The order of the low levels of HeH₃³⁺ (75° rhombus, R = 1.5 bohr)

Two electrons move in the continuum around fixed nuclei: He, H(1), H(2) and H(3) go round a rhombus of side R, whose angle at He is 75°, where R = 1.5. In atomic units Ĥ = h₁ + h₂ + 1/r₁₂, with h = −∇²/2 − 2/r_He − 1/r_H(1) − 1/r_H(2) − 1/r_H(3). Energies omit the nuclear repulsion, 2·1/1.5 + 2·2/1.5 + 1/1.826 + 2/2.38 ≈ 5.388. The point group is C2v, with He at (0, 0, 0.95), H(1) at (0, 0.91, −0.24), H(2) at (0, 0, −1.43) and H(3) at (0, −0.91, −0.24). Levels are numbered 1¹A₁, 2¹A₁, … in each sector. How much of their order can be proved?

Bounds are rounded outwards (lower ones down, upper ones up). Gaps come from the printed numbers.

The states of h below −0.59 are counted by the eigenvalues above 1 of its Birman–Schwinger kernel. Expanding that in 2024 Sturmians, with a bound on the rest, shows that eigenvalue number 30 is at most 0.968, so there are only 29: 12×a₁ + 7×b₂ + 7×b₁ + 3×a₂. Gaussian orbitals |i⟩ approximate those, and 5×a₁ + 2×b₂ + 2×b₁ + a₂ more allow for correlation. Bounds on their residuals prove h ≥ Σ eᵢ|i⟩⟨i| − 0.59(1 − P), where P projects on all 39. These are the main ones used below, with their radius about the centre of charge, their mean inverse distance from each kind of centre (which shows where they sit) and their e:

orbital | √⟨r²⟩ | ⟨1/r_He⟩ | ⟨1/r_H(1)⟩ | ⟨1/r_H(2)⟩ | e
1a₁ | 1.12 | 1.81 | 0.78 | 0.50 | −3.874
2a₁ | 1.41 | 0.91 | 0.84 | 0.97 | −2.804
1b₂ | 1.53 | 0.66 | 0.97 | 0.57 | −2.365
1b₁ | 1.79 | 0.65 | 0.60 | 0.50 | −1.935
3a₁ | 2.0 | 0.63 | 0.67 | 0.98 | −1.755
4a₁ | 2.5 | 0.62 | 0.48 | 0.38 | −1.575
2b₂ | 2.3 | 0.56 | 0.53 | 0.48 | −1.401

Without repulsion a configuration has its bare energy, the sum of its e. A state with an electron outside P is only known to lie above −3.874 − 0.59 = −4.464, a ceiling on every bound from these orbitals. Bazley's projection restores part of the repulsion: by Cauchy–Schwarz, 1/r₁₂ is at least the operator that is (Q r₁₂ Q)⁻¹ on a set Q of configurations and 0 elsewhere, so that replacement lowers every level. Here Q holds all 1521 products, and the true Ĥ in the same space gives upper bounds (29 s). Each gap is relative to the level's distance below the one-electron ion at −3.870.

level | leading configuration (uncertified) | its bare energy | lower | upper | gap
1¹A₁ | (1a₁)² 91% | −3.874 − 3.874 = −7.748 | −6.795 | −6.740 | 1.9%
1³A₁ | 1a₁ 2a₁ 98% | −3.874 − 2.804 = −6.678 | −6.132 | −6.120 | 0.53%
2¹A₁ | 1a₁ 2a₁ 84% | −3.874 − 2.804 = −6.678 | −5.896 | −5.838 | 2.9%
1³B₂ | 1a₁ 1b₂ 98% | −3.874 − 2.365 = −6.239 | −5.675 | −5.658 | 0.95%
1¹B₂ | 1a₁ 1b₂ 94% | −3.874 − 2.365 = −6.239 | −5.570 | −5.533 | 2.2%
1³B₁ | 1a₁ 1b₁ 96% | −3.874 − 1.935 = −5.809 | −5.272 | −5.260 | 0.86%
1¹B₁ | 1a₁ 1b₁ 91% | −3.874 − 1.935 = −5.809 | −5.205 | −5.182 | 1.8%
2³A₁ | 1a₁ 3a₁ 96% | −3.874 − 1.755 = −5.629 | −5.140 | −5.120 | 1.6%
3¹A₁ | 1a₁ 3a₁ 68% | −3.874 − 1.755 = −5.629 | −5.089 | −5.053 | 3.0%
3³A₁ | 1a₁ 4a₁ 95% | −3.874 − 1.575 = −5.449 | −5.001 | −4.988 | 1.2%
4¹A₁ | 1a₁ 4a₁ 74% | −3.874 − 1.575 = −5.449 | −4.964 | −4.941 | 2.1%
5¹A₁ | (2a₁)² 66% | −2.804 − 2.804 = −5.608 | −4.893 | −4.840 | 5.5%
2³B₂ | 1a₁ 2b₂ 91% | −3.874 − 1.401 = −5.275 | −4.821 | −4.805 | 1.7%
2¹B₂ | 1a₁ 2b₂ 84% | −3.874 − 1.401 = −5.275 | −4.806 | −4.784 | 2.4%

The same calculation puts every other level at −4.755 or above, so exactly 8·1 + 6·3 = 26 states lie lower, counting each level's spin and spatial degeneracy. The proved order is 1¹A₁ < 1³A₁ < 2¹A₁ < 1³B₂ < 1¹B₂ < 1³B₁ < 1¹B₁ < 2³A₁ < 3¹A₁ < 3³A₁ < 4¹A₁ < 5¹A₁ < {2³B₂, 2¹B₂}, with overlapping enclosures in braces. Repulsion puts 4¹A₁ below 5¹A₁, although 1a₁ 4a₁ starts 0.159 above (2a₁)².

Separate Temple–Lehmann bounds with correlated Gaussians narrow 1¹A₁ to [−6.7458271, −6.7457853], 1³A₁ to [−6.1207137, −6.1206676], 2¹A₁ to [−5.84539, −5.84504] and 1³B₂ to [−5.6599461, −5.6598745].

Where one configuration makes up at least half of both a triplet and a singlet of the same symmetry, the best of these enclosures test Hund's rule. The means are those of the pure configuration in each spin:

configuration | levels | ⟨r₁₂⟩ | ⟨1/r₁₂⟩ | singlet − triplet | lower level
1a₁ 2a₁ | 1³A₁, 2¹A₁ | 1.99, 1.59 | 0.574, 0.897 | [0.2752776, 0.2756737] | triplet
1a₁ 1b₂ | 1³B₂, 1¹B₂ | 1.92, 1.65 | 0.598, 0.776 | [0.0898745, 0.1269461] | triplet
1a₁ 1b₁ | 1³B₁, 1¹B₁ | 2.02, 1.81 | 0.579, 0.709 | [0.055, 0.090] | triplet
1a₁ 3a₁ | 2³A₁, 3¹A₁ | 2.30, 2.23 | 0.523, 0.639 | [0.031, 0.087] | triplet
1a₁ 4a₁ | 3³A₁, 4¹A₁ | 2.39, 2.33 | 0.488, 0.590 | [0.024, 0.060] | triplet
1a₁ 2b₂ | 2³B₂, 2¹B₂ | 2.36, 2.31 | 0.506, 0.567 | [−0.001, 0.037] | undecided